13 + 8 unequal charges on the sphere S³ with the logarithmic repulsion −ln r

21 classical particles lie on the unit sphere in ℝ⁴: 13 of kind A with charge q = 1 and 8 of kind B with charge q = 2. A pair at chord distance r has the energy qq′ times −ln r. Enclose the lowest total energy E₀.

Bounds are rounded outwards (lower ones down, upper ones up). Unless stated otherwise, gaps come from the printed bounds.

With t = x·y = 1 − r²/2, two unit charges have f(t) = −½ ln(2 − 2t). The zonal polynomials of S³ are P₁ = t, P₂ = (4t² − 1)/3, P₃ = 2t³ − t, P₄ = (16t⁴ − 12t² + 1)/5, … By the addition theorem, Σ_ij z_i z_j P_k(t_ij) ≥ 0 for any weights z.

First take z = q. Then any h = Σ c_k P_k ≤ f with c₁, c₂, … ≥ 0 gives E₀ ≥ [841c₀ − 45h(1)]/2, as Σq = 29 and Σq² = 45. That is the Delsarte–Yudin problem for M = 841/45 ≈ 18.689 equal particles. If their low multipoles vanished, a particle's partners would have Σ t^j = M⟨t^j⟩ − 1, with the uniform average ⟨t^j⟩, that is −1, 3.6722, −1, 1.3361, −1, … The best h of degree m touches f at the nodes t of their Gauss or Radau rule, with weights w, and proves 22.5 Σ w f. The table uses the unrounded t and w.
m | t (w) | f(t) | lower bound
1 | −0.057 (17.69) | −0.3741 | −148.9
2 | −1 (3.3), 0.160 (14.39) | −0.6931, −0.2593 | −135.46
3 | −0.565 (7.81), 0.346 (9.88) | −0.5704, −0.1345 | −130.19
4 | −1 (0.86), −0.429 (8.16), 0.388 (8.67) | −0.6931, −0.5251, −0.1008 | −129.529

A single h touches f at the same t for all pairs, whatever their charges. Instead give pairs of the kinds a and b their own h_ab = c_ab + Σ G_k[a, b] P_k ≤ f. If the matrices G_k are positive semidefinite, each multipole term T_k = ½ Σ_ij q_i q_j G_k[a_i, a_j] P_k(t_ij) is nonnegative, and E is a constant plus Σ_pairs qq′(f − h_ab) + Σ T_k. A certificate of degree 4, checked in interval arithmetic, is
h_AA = −0.266828 + 0.61501 P₁ + 0.27546 P₂ + 0.12952 P₃ + 0.04275 P₄
h_AB = −0.270438 + 0.59773 P₁ + 0.24939 P₂ + 0.10025 P₃ + 0.02588 P₄
h_BB = −0.275378 + 0.58094 P₁ + 0.22579 P₂ + 0.07829 P₃ + 0.01567 P₄
The G_k pass an exact positivity test, with determinants 2.8×10⁻⁶, 7.4×10⁻⁷, 9.0×10⁻⁵, 1.2×10⁻⁷. The constant is qq′c_ab for each pair, less ½q² Σ_k G_k[a, a] for each particle:
E₀ ≥ 78 × (−0.266828) + 208 × (−0.270438) + 112 × (−0.275378) − 6.5 × 1.06274 − 16 × 0.90069 = −129.224874.

Semidefinite programs give the best certificates. The middle columns are the dual optimum's nearest shell with at least 0.05 partners, as t (partners), and are uncertified.
degree | A around A | A around B | B around B | lower bound | seconds
1 | −0.015 (12) | −0.053 (13) | −0.092 (7) | −148.9 | 0.08
2 | 0.225 (10.27) | 0.165 (10.02) | 0.102 (6.06) | −135.36 | 0.1
4 | 0.534 (5.12) | 0.389 (6.25) | 0.252 (4.29) | −129.222 | 0.2
5 | 0.541 (5.63) | 0.402 (5.02) | 0.259 (4.97) | −129.132 | 0.2
6 | 0.534 (5.43) | 0.407 (5.31) | 0.266 (4.57) | −129.106 | 0.3
10 | 0.534 (5.99) | 0.407 (4.62) | 0.27 (5.02) | −129.105 | 0.5
18 | 0.534 (5.99) | 0.407 (4.62) | 0.269 (5.02) | −129.105 | 0.8

The best of 800 numerical descents has its nearest pairs in these ranges (up to four in a row).
pairs | t (partners) | energy of all such pairs
A around A | 0.61 to 0.59 (1.85), 0.53 to 0.49 (2.31), 0.39 to 0.31 (1.54), 0.04 (0.31) | −19.5455
A around B | 0.51 to 0.39 (4.63), 0.32 (0.25), 0.23 (0.25), −0.12 (0.5) | −72.5416
B around B | 0.36 (0.5), 0.27 to 0.13 (4.25), −0.53 to −0.58 (1.75), −0.75 (0.5) | −36.8834
So −129.105 ≤ E₀ ≤ −128.970. Relative to the correlation energy (the 29.47 saved over random positions), the gap is 1.9% with a single h of degree 4, and with matrices 68% at degree 1, 22% at 2, 0.86% at 4, 0.55% at 5, 0.46% at 6, 0.46% at 10 and 0.46% at 18.

From unrounded values, the last gap comes from f − h on AB pairs (24%), f − h on AA pairs (17%), f − h on BB pairs (13%), T₆ (10%) and other terms, each no larger (36% in all). In the degree-18 certificate, the top eigenvectors of G₁, G₂, …, times the charges, weight a B 1.93, 1.75, 1.45, 0.95, 0.21 times as much as an A, against the charge ratio 2.